Band minimum with Rashba spin–orbit coupling, in a hexagonal lattice with plane group p3m1

A spin-½ particle in the infinite plane has H = p² + 0.6 p₁σy − 0.6 p₂σx + V, where p₁ and p₂ are the components of −i∇ along ∇x and across it (on the side of ∇y), and

V = 0.3 C₁ + 0.4 C₂ + 0.4 C₃
C₁ = cos x + cos y + cos(x − y)
C₂ = sin x − sin y − sin(x − y)
C₃ = cos 2x + cos 2y + cos(2x − 2y)

The coordinates are the phases bᵢ·r of the cell's reciprocal basis, so ∇² = ∂x² + ∂x∂y + ∂y², with energies in units of ħ²b₁²/2m. Reciprocal vectors G = (h, j) have integer entries, and |G|² = h² + hj + j². Bound its least energy E₁ over all Bloch vectors.

Bounds are rounded outwards (lower ones down, upper ones up), and squared distances are rounded up. Percentages come from the printed numbers.

Term by term V ≥ −(0.3×3 + 0.4×3 + 0.4×3) = −3.3, and subdividing the cell proves V ≥ v = −2.09. First bound E₀, the least energy of p² + V, whose eigenfunction is positive and so fully symmetric.

function | t = p² | mean square
f₁ = 1 | 0 | 1
f₂ = cos x + cos y + cos(x − y) | 1 | 3/2
f₃ = sin x − sin y − sin(x − y) | 1 | 3/2
f₄ = cos(2x − y) + cos(x − 2y) + cos(x + y) | 3 | 3/2
f₅ = cos 2x + cos 2y + cos(2x − 2y) | 4 | 3/2
f₆ = sin 2x − sin 2y − sin(2x − 2y) | 4 | 3/2
f₇ = sin(3x − 2y) − sin(3x − y) + sin(2x − 3y) − sin(2x + y) − sin(x − 3y) + sin(x + 2y) | 7 | 3
f₈ = sin 3x − sin 3y − sin(3x − 3y) | 9 | 3/2

C₁f₁ = f₂
C₂f₁ = f₃
C₃f₁ = f₅
Vf₁ = 0.3 f₂ + 0.4 f₃ + 0.4 f₅
C₁f₃ = −f₃ + (1/2) f₆
C₂f₃ = (3/2) f₁ − f₂ + f₄ − (1/2) f₅
C₃f₃ = −(1/2) f₃ + (1/2) f₇ + (1/2) f₈
Vf₃ = 0.6 f₁ − 0.4 f₂ − 0.5 f₃ + 0.4 f₄ − 0.2 f₅ + 0.15 f₆ + 0.2 f₇ + 0.2 f₈

Orthogonal to f₁ and f₃, p² + V ≥ t + v ≥ 1 − 2.09 = −1.09. So E = −1.383 is a lower bound if the Schur complement of p² + V − E on f₁ and f₃ is nonnegative. Each other function lowers that by at most the product of its couplings over t + v − E, which leaves [[a, b], [b, c]], with
a = 1.383 − 0.135/0.293 − 0.24/3.293 ≥ 0.8493
c = 2.8245 − 0.24/0.293 − 0.24/2.293 − 0.09375/3.293 − 0.12/6.293 − 0.06/8.293 ≥ 1.8459
|b| = |0.6 + 0.18/0.293 + 0.12/3.293| ≤ 1.2508
As a > 0 and ac ≥ b², E₀ ≥ −1.383. From above, f₁ + u f₃ has energy (1.2 u + 0.75 u²)/(1 + 1.5 u²), and u = −0.5 gives E₀ ≤ −0.300. More functions give −0.5566 ≤ E₀ ≤ −0.5565.

Without V the least energy is min [p² − 0.6 |p|] = −0.09, so E₁ ≥ −2.180. Multiplying the minimizing spinor plane wave by that eigenfunction gives E₁ ≤ E₀ − 0.09 ≤ −0.646. Completing squares, H = (p₁ + 0.3σy)² + (p₂ − 0.3σx)² − 0.18 + V. A gauge field, even a matrix one, can't bring the kinetic energy below that of the spinor's modulus, so this diamagnetic inequality gives E₁ ≥ E₀ − 0.18 ≥ −0.737. Or give a share s of p² to the spin terms and the rest to V, and add the two parts' least energies. These rows include the best of s = 0.1, 0.2, …, 0.9:

s | spin part ≥ | lattice part ≥ | E₁ ≥
0.1 | −0.900 | −0.610 | −1.510
0.3 | −0.300 | −0.740 | −1.040
0.5 | −0.180 | −0.908 | −1.088

V's symmetries, with the spin turned to match, and time reversal leave 1/12 of the zone, a triangle with corners Γ = (0, 0), M = (1/2, 0) and K = (1/3, 1/3). Keep 146 spinor waves, and use H ≥ p² − 0.6 |p| − 2.09 on the rest, with |p| ≥ |G| − max |k|, in a Schur complement at energy 0.4, to get a lower matrix. Cut the domain into cells, and let μ be the lower matrix's least eigenvalue at k, which is at most the lowest band there. For any point c, μ − |k − c|² is concave in k, so its least value at the corners bounds the whole cell. With rounded entries, eight triangles give E₁ ≥ −0.728:

corners | μ there | c | squared distance to c | least difference
Γ, (1/4, 0), (1/12, 1/12) | −0.699, −0.712, −0.707 | (0.15, 0) | 0.023, 0.010, 0.006 | −0.722
(1/12, 1/12), (1/4, 0), (1/6, 1/6) | −0.707, −0.712, −0.713 | (0.19, 0.09) | 0.013, 0.007, 0.005 | −0.720
(1/6, 1/6), (1/3, 1/12), (1/4, 1/4) | −0.713, −0.713, −0.712 | (0.25, 0.16) | 0.007, 0.007, 0.009 | −0.721
(1/4, 0), (1/3, 1/12), (1/6, 1/6) | −0.712, −0.713, −0.713 | (0.25, 0.09) | 0.009, 0.007, 0.007 | −0.721
(1/4, 0), M, (1/3, 1/12) | −0.712, −0.708, −0.713 | (0.37, 0) | 0.015, 0.017, 0.006 | −0.727
(1/4, 1/4), (1/3, 1/12), K | −0.712, −0.713, −0.709 | (0.33, 0.2) | 0.005, 0.014, 0.019 | −0.728
(1/3, 1/12), (5/12, 1/6), K | −0.713, −0.710, −0.709 | (0.33, 0.2) | 0.014, 0.006, 0.019 | −0.728
(1/3, 1/12), M, (5/12, 1/6) | −0.713, −0.708, −0.710 | (0.4, 0.09) | 0.005, 0.010, 0.008 | −0.718

Ritz's value at (13/64, 13/64), found by the bisection below, gives E₁ ≤ −0.712860. The slack is the distance to the best upper bound, as a share of E₀ − E₁ ≈ 0.156. Now bisect the worst cell repeatedly, each half keeping its parent's bound if that is better. Here the corner values and distances aren't rounded.

method | E₁ ≥ | slack | time
diamagnetic | −0.737 | 15% | –
sharing, s = 0.3 | −1.040 | 210% | –
one triangle | −0.787 | 48% | 29 ms
eight triangles | −0.727 | 9.1% | 0.3 s
30 triangles | −0.7155 | 1.7% | 0.98 s
120 triangles | −0.71298 | 0.077% | 3.7 s
500 triangles | −0.712873 | 0.0083% | 14 s

So −0.712873 ≤ E₁ ≤ −0.712860. At Γ the band is at least −0.699, so the minimum isn't there. The spin terms gain between 1.73 and 1.74 times what they do without V. At other couplings:

spin–orbit terms times | E₀ − E₁ | without V | a near-best k
0.5 | [0.039, 0.040] | 0.023 | (0.09, 0.09)
1 | [0.156, 0.157] | 0.090 | (0.20, 0.20)
1.5 | [0.341, 0.342] | 0.203 | (0.33, 0.33)